Tangent bounds for a 3D quantum dot with 12 electrons (7 up, 5 down) at coupling 8

In the 3D continuum and in oscillator units, 12 electrons (7 up, 5 down) have H = Σ (pᵢ² + rᵢ²)/2 + Σ 8/rᵢⱼ, with 66 pairs. Bound the lowest energy E.

Final and intermediate bounds are rounded outwards (lower ones down, upper ones up), with their coefficients rounded in the safe direction. Gaps come from the printed bounds.

1. No repulsion. The shells hold 1, 3, 3 up and 1, 3, 1 down, with 14 quanta in all, so E ≥ 14 + 18 = 32.

2. One tangent. 1/r is convex in r², so 1/r ≥ 3/(2d) − r²/(2d³) for any d > 0, which leaves a solvable oscillator. The sum of rᵢⱼ² is the particle number times the sum of squared distances from the centre of mass, so only the relative modes soften, to a frequency Ω. Here Ω² = 1 − 96/d³ and the constant is 792/d. Filling shells, the relative modes give at least (61/2)Ω. At and near the optimized d:
d = 4.7: Ω = √(1 − 96/4.7³) ≥ 0.2744 and E ≥ 3/2 + (61/2)·0.2744 + 792/4.7 ≥ 178.3
d = 5.9: Ω = √(1 − 96/5.9³) ≥ 0.7297 and E ≥ 3/2 + (61/2)·0.7297 + 792/5.9 ≥ 157.9

3. Onsager's smearing. Smear each electron over a ball of radius 0.44R, which can only lower the repulsion, and add an opposite ball of charge 12 and radius R at their centre of mass. The field's energy is positive, a ball's own is 0.6Q²/radius, and the big one's potential at a distance s is at least 12(3R² − s²)/(2R³). So Σ 1/rᵢⱼ ≥ C/R − Σ rᵢⱼ²/(2R³), with C = 1.5·12² − 0.3·12²·0.44² − 0.6·12² − 0.6·12/0.44 ≥ 104.8, where step 2 had 99.
R = 4.7: Ω = √(1 − 96/4.7³) ≥ 0.2744 and E ≥ 3/2 + (61/2)·0.2744 + 838.4/4.7 ≥ 188.2

4. A determinant. Fill the unit oscillator's orbitals, labelled by Cartesian quanta: (0,0,0) (1,0,0) (0,1,0) (0,0,1) (1,1,0) (1,0,1) (0,1,1) for spin up; (0,0,0) (1,0,0) (0,1,0) (0,0,1) (1,0,1) for spin down. The pair distribution follows from the form factors ⟨a|e^(ik·r)|b⟩, quoted without e^(−x/2), where x = k²/2. Each mode contributes the Laguerre polynomial Lₙ(y) on the diagonal, and the squared modulus (m!/n!)y^(n−m)[Lₘ^(n−m)(y)]² between m < n quanta, with y half the square of that component of k.
Averaged over directions, the square of the diagonal form factors' sum is 144 − 112x + 424x²/15 − 88x³/35 + 4x⁴/45.
Exchange removes the sum of all squared moduli, 7 + 2.2x² − 2x³/35 + x⁴/21 (spin up) and 5 + 19x²/15 + 2x³/105 + x⁴/105 (spin down).
Halving the rest, Σ⟨e^(ik·rᵢⱼ)⟩ = (66 − 56x + 12.4x² − 26x³/21 + x⁴/63)e^(−x). By Fourier transformation, xʲe^(−x) adds to ⟨rˢ⟩ the Gaussian's value times (−s/2)(1 − s/2)…(j − 1 − s/2).
In Σ⟨1/rᵢⱼ⟩ the powers of x count as 1, 1/2, 3/4, 15/8, … times √(2/π), which gives (66 − 28 + 9.3 − 65/28 + 5/48)·√(2/π) ≤ 35.971.
No particle can lose a quantum, so the centre of mass is in its ground state, and the relative motion has the oscillator energy 14 + 33/2 = 61/2, half of it kinetic.

5. The upper bound. Stretching only the relative coordinates by t gives ⟨H⟩ ≤ 3/2 + 61/(4t²) + 61t²/4 + 287.77/t. At t = 2.15, E ≤ 209.2.

Result: 188.2 ≤ E ≤ 209.2. Relative to the trial energy's rise above step 1, 177.2, the gaps are 17.4% (one tangent) and 11.9% (Onsager). The trial state's pairs have an rms distance of 2.15·√(12·(61/2)/66) ≈ 5.06 and a mean 1/r of 0.253, where step 2's tangent at d = 4.7 credits them with 0.196.

The smearing and the same determinant at other couplings, with gaps relative to the upper bound's rise above 32:
Coupling 1.6: 73.81 ≤ 3/2 + (61/2)·√(1 − 19.2/3.04³) + 167.68/3.04 ≤ E ≤ 3/2 + (61/4)(1.38² + 1/1.38²) + 57.5536/1.38 ≤ 80.26, a gap of 13.4%
Coupling 4.8: 136.90 ≤ 3/2 + (61/2)·√(1 − 57.6/4³) + 503.04/4 ≤ E ≤ 3/2 + (61/4)(1.84² + 1/1.84²) + 172.6608/1.84 ≤ 151.48, a gap of 12.2%
Coupling 12: 244.30 ≤ 3/2 + (61/2)·√(1 − 144/5.3³) + 1257.6/5.3 ≤ E ≤ 3/2 + (61/4)(2.4² + 1/2.4²) + 431.652/2.4 ≤ 271.85, a gap of 11.5%
Coupling 20: 340.8 ≤ 3/2 + (61/2)·√(1 − 240/6.25³) + 2096/6.25 ≤ E ≤ 3/2 + (61/4)(2.9² + 1/2.9²) + 719.42/2.9 ≤ 379.7, a gap of 11.2%
Coupling 40: 538.1 ≤ 3/2 + (61/2)·√(1 − 480/7.85³) + 4192/7.85 ≤ E ≤ 3/2 + (61/4)(3.6² + 1/3.6²) + 1438.84/3.6 ≤ 600.0, a gap of 10.9%